Two-electron density-matrix bounds for acrylamide (C₃H₅NO) with C2–C3 at 2.2 Å, (10e, 9o)

The model geometry is planar Cs, with these bond lengths in Å: C1–C2 1.32; C2–C3 1.49; C3–N 1.36; C3–O 1.21; C1–H1 1.08; C1–H2 1.08; C2–H3 1.08; N–H4 1.01; N–H5 1.00. Angles: C3–C2–C1 121°, N–C3–C2 114°, O–C3–C2 124°, H3–C2–C1 122°, H1–C1–C2 120°, H2–C1–C2 123°, H4–N–C3 119°, H5–N–C3 123°. Dihedrals: N–C3–C2–C1 180°, C3–C2–C1–H1 0°, H4–N–C3–C2 180°. From there C2–C3 is set to 2.2 Å, the pieces moving rigidly. H is the Coulomb Hamiltonian of 10 electrons in the 9 natural orbitals of a ¹A′ CASSCF/6-31G solution, with 14 inner orbitals (14 a′) kept full. This finite model is defined by its integrals in double precision, and its lower bounds say nothing about the continuum.

Orbitals (Cs labels; main atomic weights):
1 (a″): π(C3–N); N 2p 86%, C3 2p 13%
2 (a′): σ(C1–C2); C1 2p 39%, C2 2p 31%
3 (a″): π(C3–O); O 2p 69%, C3 2p 26%
4 (a″): π(C1–C2); C2 2p 50%, C1 2p 49%
5 (a′): σ(C2–C3); C2 2p 38%, C3 2p 31%, C3 2s 13%
6 (a′): σ*(C2–C3); C2 2p 35%, C3 2p 26%, C3 2s 16%
7 (a″): π*(C1–C2); C1 2p 50%, C2 2p 47%
8 (a″): π*(C3–N, C3–O); C3 2p 57%, O 2p 27%
9 (a′): σ*(C1–C2); C2 2p 29%, C1 2p 27%, C1 2s 24%

The determinant Φ with occupations |222220000⟩ lies at −245.5982 hartree. E is H's lowest singlet eigenvalue, in millihartree (mEh) from there, and −E will be called the correlation energy. How closely does each positivity condition bound E, and what does it forbid?

Energy bounds are rounded outwards (lower ones down, upper ones up). The gaps and percentages that follow come from the printed numbers, and are rounded down where marked ≥.

⟨H⟩ is linear in the one- and two-electron density matrices (the moments), so its minimum under conditions that every state obeys is a lower bound, here certified in interval arithmetic. The minimizing moments are called the optimum. With annihilators a, occupations n = a†a and their total N, ⟨B†B⟩ ≥ 0 for any linear combination B of monomials aa (D), a†a† (Q) or a†a (G). For aaa (T1) or a†aa (T2), the three-electron terms cancel in ⟨B†B + BB†⟩ ≥ 0. The moments are spin-invariant, and obey the sum rules ⟨X(N − 10)⟩ = ⟨XS_z⟩ = 0 for X = 1 or a†a. So the 10 electrons form 15 singlet and 30 triplet pairs, and the 8 holes 10 and 18. The 906 distinct moments fill blocks of these sizes.
operators | A′ | A″
D, Q, spin 0 | 25 | 20
D, Q, spin 1 | 16 | 20
G, spin 0 | 41 | 40
G, spin 1 | 41 | 40
T1, spin 1/2 | 120 | 120
T1, spin 3/2 | 44 | 40
T2, spin 1/2 | 364 | 365
T2, spin 3/2 | 164 | 160

H couples Φ by V = 164 mEh to a function with occupations |222202000⟩ that lies Δ = 617 above it, so those two alone reach about Δ/2 − √(V² + Δ²/4) = −41. Full CI (2,676 ¹A′ functions) gives a state Ψ with the leading weights |222220000⟩ 0.863, |222202000⟩ 0.051, |222020200⟩ 0.028, |220220020⟩ 0.023, |212120101⟩ 0.0074, |222111100⟩ 0.0055 and occupations 1.997, 1.983, 1.938, 1.916, 1.879, 0.122, 0.085, 0.065, 0.017. Ψ proves E ≤ −138.921 and is numerically exact, so a lower bound's gap to that is its own slack. Among cheaper upper bounds, CISD (121 functions) gives −126.7, CISDT (541 functions) gives −127.2 and CISDTQ (1,395 functions) gives −138.51.

In the ladder, Pauli caps each spin orbital at one electron. An eigenvalue is the least value of a condition's mean square over B with coefficients of norm 1, and the last column has those below −10⁻⁵ of the next two conditions, at each optimum.
conditions | E ≥ | gap | gap over −E | seconds | eigenvalues
D | −7832 | 7693.079 | 5538% | 0.3 | Q −4.0, G −20
D+Pauli | −5277 | 5138.079 | 3699% | 0.3 | Q −1.0, G −7.9
DQ | −1280 | 1141.079 | 821% | 0.3 | G −2.2, T1 −0.50
DG | −159.9 | 20.979 | 15% | 0.4 | Q −0.052, T1 −0.050
DQG | −149.96 | 11.039 | 7.9% | 0.5 | T1 −0.013, T2 −0.018
DQG+T1 | −142.62 | 3.699 | 2.7% | 1.2 | T2 −0.0042
DQG+T2 | −139.368 | 0.447 | 0.32% | 10 | T1 −0.00002
DQG+T1+T2 | −139.367 | 0.446 | 0.32% | 12 | –

D alone lets orbital 2 [σ(C1–C2)] hold 4.97 electrons, and Pauli closes 33% of the D gap.

The D+Pauli optimum violates Q, for example on orbital 2 [σ(C1–C2)]. For B = a†₂↑a†₂↓, B†B = (1−n₂↑)(1−n₂↓) = 1 − n₂↑ − n₂↓ + n₂↑n₂↓ has the mean 0.004 in Ψ, but −0.992 in that optimum. In all, Q closes 78% of the D+Pauli gap. Imposing this inequality alone gives E ≥ −4687, or 15% of the gain from Q.

The DQ optimum violates G, for example on orbitals 4 [π(C1–C2)], 7 [π*(C1–C2)] and 8 [π*(C3–N, C3–O)]. Take B₁ = a†₄↑a₈↓ and B₂ = a†₇↑a₈↓.
rounded mean of | Ψ | DQ
B₁†B₁ = (1−n₄↑)n₈↓ = n₈↓ − n₄↑n₈↓ | 0.003 | 0.009
B₂†B₂ = (1−n₇↑)n₈↓ = n₈↓ − n₇↑n₈↓ | 0.029 | −0.133
B₁†B₂ = −n₈↓a†₇↑a₄↑ | 0.000 | −0.408
The last column's −0.133 for B₂ is already impossible, and the cross term makes it worse. For B = B₁ + B₂, ⟨B†B⟩ = 0.009 − 0.133 − 2×0.408 = −0.940, against 0.032 in Ψ. In all, G closes 99.0% of the DQ gap. Imposing this 2×2 block alone gains next to nothing. All of G on these 3 orbitals gives E ≥ −1277, or 0.3% of the gain from G.

The DG optimum violates Q, for example on orbitals 2 [σ(C1–C2)], 5 [σ(C2–C3)] and 6 [σ*(C2–C3)]. Take B₁ = a†₆↑a†₆↓, B₂ = a†₅↑a†₅↓ and B₃ = a†₂↑a†₂↓.
rounded mean of | Ψ | DG
B₁†B₁ = (1−n₆↑)(1−n₆↓) = 1 − n₆↑ − n₆↓ + n₆↑n₆↓ | 0.934 | 0.926
B₂†B₂ = (1−n₅↑)(1−n₅↓) = 1 − n₅↑ − n₅↓ + n₅↑n₅↓ | 0.055 | 0.057
B₃†B₃ = (1−n₂↑)(1−n₂↓) = 1 − n₂↑ − n₂↓ + n₂↑n₂↓ | 0.004 | 0.005
B₁†B₂ = a₆↓a₆↑a†₅↑a†₅↓ = a†₅↑a†₅↓a₆↓a₆↑ | −0.226 | −0.238
B₁†B₃ = a₆↓a₆↑a†₂↑a†₂↓ = a†₂↑a†₂↓a₆↓a₆↑ | −0.009 | −0.072
B₂†B₃ = a₅↓a₅↑a†₂↑a†₂↓ = a†₂↑a†₂↓a₅↓a₅↑ | 0.002 | −0.006
For B = B₁ + 3B₂ + 3B₃, the last column gives ⟨B†B⟩ = 0.926 + 9×0.057 + 9×0.005 − 6×0.238 − 6×0.072 − 18×0.006 = −0.484, against 0.091 in Ψ. In all, Q closes 47% of the DG gap. Imposing this 3×3 block alone gives E ≥ −159.1, or 8.0% of the gain from Q. All of Q on these 3 orbitals gives E ≥ −158.71, or 12% of that gain.

The DQG optimum violates T1, for example on orbitals 4 [π(C1–C2)], 5 [σ(C2–C3)], 6 [σ*(C2–C3)] and 7 [π*(C1–C2)]. Take B₁ = a₆↓a₆↑a₄↑ and B₂ = a₇↓a₆↑a₅↑ (braces are anticommutators).
rounded mean of | Ψ | DQG
{B₁†, B₁} = n₄↑n₆↑n₆↓ + (1−n₄↑)(1−n₆↑)(1−n₆↓) = 1 − n₄↑ − n₆↑ − n₆↓ + n₄↑n₆↑ + n₄↑n₆↓ + n₆↑n₆↓ | 0.089 | 0.094
{B₂†, B₂} = n₅↑n₆↑n₇↓ + (1−n₅↑)(1−n₆↑)(1−n₇↓) | 0.005 | 0.000
{B₁†, B₂} = [n₆↑ + (1−n₆↑)]a†₄↑a†₆↓a₇↓a₅↑ = a†₄↑a†₆↓a₇↓a₅↑ | −0.016 | −0.026
In the last column B₂ has a mean square of about zero, which by Cauchy–Schwarz leaves no room for such a cross term. For B = B₁ + 3B₂, ⟨B†B + BB†⟩ = 0.094 + 9×0.000 − 6×0.026 = −0.062, against 0.038 in Ψ. In all, T1 closes 66% of the DQG gap. Imposing this 2×2 block alone gives E ≥ −149.48, or 6.5% of the gain from T1. All of T1 on these 4 orbitals gives E ≥ −148.97, or 13% of that gain.

The DQG optimum violates T2, for example on orbitals 4 [π(C1–C2)], 5 [σ(C2–C3)], 6 [σ*(C2–C3)] and 7 [π*(C1–C2)]. Take B₁ = a†₇↓a₆↓a₆↑ and B₂ = a†₄↑a₆↑a₅↑.
rounded mean of | Ψ | DQG
{B₁†, B₁} = n₆↑n₆↓(1−n₇↓) + (1−n₆↑)(1−n₆↓)n₇↓ = n₇↓ + n₆↑n₆↓ − n₆↑n₇↓ − n₆↓n₇↓ | 0.089 | 0.093
{B₂†, B₂} = (1−n₄↑)n₅↑n₆↑ + n₄↑(1−n₅↑)(1−n₆↑) | 0.005 | 0.000
{B₁†, B₂} = −[n₆↑ + (1−n₆↑)]a†₄↑a†₆↓a₇↓a₅↑ = −a†₄↑a†₆↓a₇↓a₅↑ | 0.016 | 0.026
In the last column B₂ has a mean square of about zero, which by Cauchy–Schwarz leaves no room for such a cross term. For B = B₁ − 3B₂, ⟨B†B + BB†⟩ = 0.093 + 9×0.000 − 6×0.026 = −0.063, against 0.038 in Ψ. In all, T2 closes 96% of the DQG gap. Imposing this 2×2 block alone gives E ≥ −149.51, or 4.2% of the gain from T2. All of T2 on these 4 orbitals gives E ≥ −148.73, or 12% of that gain.

The DQG+T1 optimum violates T2, for example on orbitals 6 [σ*(C2–C3)], 7 [π*(C1–C2)] and 8 [π*(C3–N, C3–O)]. Take B₁ = a†₇↓a₈↑a₆↑, B₂ = a†₈↓a₇↑a₆↑ and B₃ = a†₈↓a₈↑a₆↑.
rounded mean of | Ψ | DQG+T1
{B₁†, B₁} = n₆↑(1−n₇↓)n₈↑ + (1−n₆↑)n₇↓(1−n₈↑) = n₇↓ − n₆↑n₇↓ + n₆↑n₈↑ − n₇↓n₈↑ | 0.0350 | 0.0338
{B₂†, B₂} = n₆↑n₇↑(1−n₈↓) + (1−n₆↑)(1−n₇↑)n₈↓ | 0.0277 | 0.0229
{B₃†, B₃} = n₆↑n₈↑(1−n₈↓) + (1−n₆↑)(1−n₈↑)n₈↓ | 0.0029 | 0.0016
{B₁†, B₂} = −[n₆↑ + (1−n₆↑)]a†₈↑a†₈↓a₇↓a₇↑ = −a†₈↑a†₈↓a₇↓a₇↑ | −0.0024 | −0.0022
{B₁†, B₃} = −[n₆↑n₈↑ − (1−n₆↑)(1−n₈↑)]a†₈↓a₇↓ = (1 − n₆↑ − n₈↑)a†₈↓a₇↓ | −0.0054 | −0.0055
{B₂†, B₃} = [n₆↑(1−n₈↓) − (1−n₆↑)n₈↓]a†₇↑a₈↑ = (n₆↑ − n₈↓)a†₇↑a₈↑ | −0.0061 | −0.0052
For B = B₁ + B₂ + 4B₃, the last column gives ⟨B†B + BB†⟩ = 0.0338 + 0.0229 + 16×0.0016 − 2×0.0022 − 8×0.0055 − 8×0.0052 = −0.0077, against 0.0123 in Ψ. In all, T2 closes 88% of the DQG+T1 gap. Imposing this 3×3 block alone gives E ≥ −142.58, or 1.2% of the gain from T2. All of T2 on these 3 orbitals gives E ≥ −142.57, or 1.5% of that gain.

The optima's moments, here and above, are uncertified. In this selection, n with no arrow counts both spins, and S is an orbital's spin.
rounded mean of | Ψ | DQG+T1+T2 | DQG+T1 | DQG | DQ
n₁ | 1.997 | 1.997 | 1.996 | 1.996 | 1.401
n₂ | 1.983 | 1.982 | 1.981 | 1.980 | 1.425
n₃ | 1.938 | 1.938 | 1.938 | 1.934 | 1.005
n₄ | 1.916 | 1.915 | 1.910 | 1.901 | 1.416
n₅ | 1.879 | 1.878 | 1.875 | 1.870 | 1.241
n₆ | 0.122 | 0.123 | 0.127 | 0.134 | 1.049
n₇ | 0.085 | 0.086 | 0.090 | 0.100 | 0.894
n₈ | 0.065 | 0.065 | 0.066 | 0.068 | 0.995
n₉ | 0.017 | 0.017 | 0.018 | 0.019 | 0.575
a†₆↑a†₆↓a₅↓a₅↑ | −0.226 | −0.226 | −0.227 | −0.234 | −0.026
a†₇↑a†₇↓a₄↓a₄↑ | −0.173 | −0.173 | −0.178 | −0.187 | −0.055
a†₈↑a†₈↓a₃↓a₃↑ | −0.159 | −0.159 | −0.159 | −0.163 | 0.000
S₂·S₉ | −0.005 | −0.005 | −0.005 | −0.005 | 0.000
S₄·S₇ | −0.005 | −0.004 | −0.004 | −0.003 | −0.020

So −139.367 ≤ E ≤ −138.921. CISD provably holds at least 126.7/149.96 ≥ 84.4% of the correlation energy by DQG, and 126.7/139.367 ≥ 90.9% by DQG+T1+T2.